Boundary terms in a cluster bound for the Hubbard model with correlated hopping on a chain with four-rings, pentagons and four sites per cell at n = 1

Spin-½ electrons move on an infinite one-dimensional lattice with sites A, B, C and D in each cell. Each cell's bonds, with the far end's cell offset in brackets, are of four types:
  α: A–B, C–D
  β: A–D, B–C
  γ: A–B(1), D–C(1)
  δ: C–A(1)
Coordination numbers are 4 for A and C, and 3 for B and D.

  H = Σ_bonds [−t T_ij + κ(X_ij + X_ji)] + Σ_sites U d_i,

with T_ij = Σ_σ (c†_iσ c_jσ + h.c.), n_i = n_i↑ + n_i↓, d_i = n_i↑ n_i↓ and X_ij = Σ_σ (c†_iσ c_jσ + h.c.) n_i,−σ. Here t = 1, κ = −0.5 and U = 4. There is n = 1 electron per site, and e is the ground-state energy per site.

Take the cluster A0 C0 D0 A1 B1, with sites numbered 1 to 5 in that order. Sites are named by position, so B1 is site B of cell 1. Which equalities between the means of equivalent operators raise its lower bound on e most, starting from equal weights?

Bounds are rounded outwards (lower ones down, upper ones up). Gaps and percentages come from the printed numbers.

Averaging a ground state over the lattice's symmetries keeps its energy and gives equivalent terms equal means. The equivalent sites are A ~ C and B ~ D. So if a cluster operator h has the same total coefficient, for each type of term, as one cell of H − μ Σ n_i, then 4e − 4μ = ⟨h⟩, which is at least the lowest level λ of h over all sectors of particle number and Sᶻ. Each bound has its own best μ, and a cluster's means refer to a mixture of the lowest states of h with the right density. The cluster has the bonds α 23 45, β 13, γ 15, δ 24. Equal weights give
  h = −(T_23 + T_24 + T_45) − 2(T_13 + T_15) + (8/3)(d_1 + d_2 + d_4) + 4(d_3 + d_5) − 0.5(X_23 + X_24 + X_32 + X_42 + X_45 + X_54) − (X_13 + X_15 + X_31 + X_51) − μ[(2/3)(n_1 + n_2 + n_4) + (n_3 + n_5)],
and e ≥ −2.3935 at μ ≈ 0.24. The largest sector has 100 states. Some of the means that should agree are (uncertified)
  d_1 0.281, d_2 0.209, d_4 0.209;
  n_1 1.134, n_2 1.069, n_4 1.069.

Upper bounds come from trial states. Uncorrelated sites, filled at random so as to minimize just the on-site terms, have energy 0. A Hartree–Fock state with no appreciable local spins and about equal densities on equivalent sites gives e ≤ −1.3399. Matrix-product states of bond dimension 16, 40 and 100 give e ≤ −1.3416, −1.4311 and −1.4732. A gap is the distance from a lower bound to −1.4732, relative to the energy 1.4732 gained over the uncorrelated sites.

If operators F and G are equivalent in the lattice, a multiple of F − G may be added to h, and the best one forces ⟨F⟩ = ⟨G⟩. We write Y_ij = Σ_σ (c†_iσ c_jσ + h.c.)(n_i,−σ − n_j,−σ)². For the four types of operator whose means disagree most, among simple ones on up to three orbitals, imposing just the most violated relation gives
  d_1 − d_4, with mean 0.072: e ≥ −2.3881;
  n_1 − n_4, with mean 0.065: e ≥ −2.3917;
  n_2 d_1 − n_1 d_2, with mean 0.061: e ≥ −2.3871;
  X_21 − X_12, with mean 0.050: e ≥ −2.3911.
Each step below makes such trials and keeps the best, reoptimizing all coefficients. An arrow is a translation, and ~ another symmetry.
step | F | G | their sites | ⟨F⟩, ⟨G⟩ before | both after | lower bound | its rise as a share of the starting gap
1 | n_2 d_1 | n_1 d_2 | C0 A0 ~ A0 C0 | 0.293, 0.232 | 0.285 | −2.3871 | 0.7%
2 | n_2 | n_4 | C0 ~ A1 | 1.133, 1.027 | 1.086 | −2.3841 | 0.3%
3 | X_21 | X_12 | C0 A0 ~ A0 C0 | −0.132, −0.174 | −0.155 | −2.3820 | 0.2%
4 | X_23 | X_45 | C0 D0 ~ A1 B1 | 0.415, 0.359 | 0.387 | −2.3816 | 0.04%
5 | X_42 | X_24 | A1 C0 ~ C0 A1 | 0.910, 0.892 | 0.902 | −2.3811 | 0.1%
6 | Y_23 | Y_45 | C0 D0 ~ A1 B1 | 0.396, 0.383 | 0.389 | −2.3809 | 0.02%

At step 3 the largest mismatch, 0.043 between X_43 and X_25, would have gained 0.0002, against 0.0021 for the one kept. Steps 1, 3 and 6 bring in operators that h did not contain. Rounded to three decimals, the final certificate, at μ = 0.099, adds to h
  1.284(n_2 d_1 − n_1 d_2) + 0.633(n_2 − n_4) + 0.453(X_21 − X_12) − 0.084(X_23 − X_45) + 0.302(X_42 − X_24) + 0.083(Y_23 − Y_45).
With 0, 1, 2, … electrons the lowest levels are about 0.00, −3.17, −7.38, −8.67, −9.51, −9.920, −9.919, −6.38, −1.45, 5.45, 15.21. The proved minimum gives e ≥ [−9.9196 + 0.099 × 4]/4 = −2.3809.

Optimizing the weights of H's terms imposes 10 relations and gives −2.3811. Whole families, with S_i the spin at i, P_ij = c†_i↑ c†_i↓ c_j↓ c_j↑ + h.c., S_ij = ½ c†_i σ c_j + h.c. (σ being the Pauli matrices) and R_kij = c†_k↑ c†_k↓ (c_i↓ c_j↑ + c_j↓ c_i↑) + h.c., add to that:
family | more relations | lower bound | share of that gap closed
+ X_ij | 4 | −2.3799 | 0.1%
+ the families on up to two orbitals together | 22 | −2.3795 | 0.2%
+ the families on up to three orbitals together | 60 | −2.3794 | 0.2%
The single family's largest mismatch at the optimized weights is X_21 −0.140 against X_12 −0.166.
The families n_i d_j, T_ij, n_i n_j, S_i·S_j, P_ij, Y_ij, d_i d_j, n_k T_ij, S_k·S_ij, R_kij, d_k T_ij, n_k n_i n_j, n_k S_i·S_j and d_k S_i·S_j, with 56 relations in all, gain next to nothing alone and have no row. The last row took 1 s from a warm start, and the six chosen relations reach 89% of its gain over their starting point.

The gap 0.9062 of the best bound splits among the terms of H by the difference of their uncertified means:
term | coefficient per site | mean in the bound | in the best trial state | part of the gap
d_i on A and C | 2 | 0.2445 | 0.2217 | −0.046
d_i on B and D | 2 | 0.1277 | 0.1456 | 0.036
T_ij on α bonds | −0.5 | 0.6820 | 0.9877 | −0.153
X_ij on α bonds with i on A and C | −0.25 | 0.3854 | 0.5384 | −0.038
X_ij on α bonds with i on B and D | −0.25 | 0.2531 | 0.4494 | −0.049
T_ij on β bonds | −0.5 | 1.3189 | 0.6083 | 0.355
X_ij on β bonds with i on A and C | −0.25 | 0.7407 | 0.3378 | 0.101
X_ij on β bonds with i on B and D | −0.25 | 0.5815 | 0.2908 | 0.073
T_ij on γ bonds | −0.5 | 1.3263 | 0.9394 | 0.193
X_ij on γ bonds with i on A and C | −0.25 | 0.7402 | 0.5115 | 0.057
X_ij on γ bonds with i on B and D | −0.25 | 0.5881 | 0.4279 | 0.040
T_ij on δ bonds | −0.25 | 1.6443 | 0.7752 | 0.217
X_ij on δ bonds | −0.25 | 0.9075 | 0.4292 | 0.120

Result: −2.3794 ≤ e ≤ −1.4732, a gap of 62%. The lower bound comes from adding the families on up to three orbitals together, by a separate certificate that is not shown. The best mean-field energy found, −1.3399, is too high by 0.1333 to 1.0395.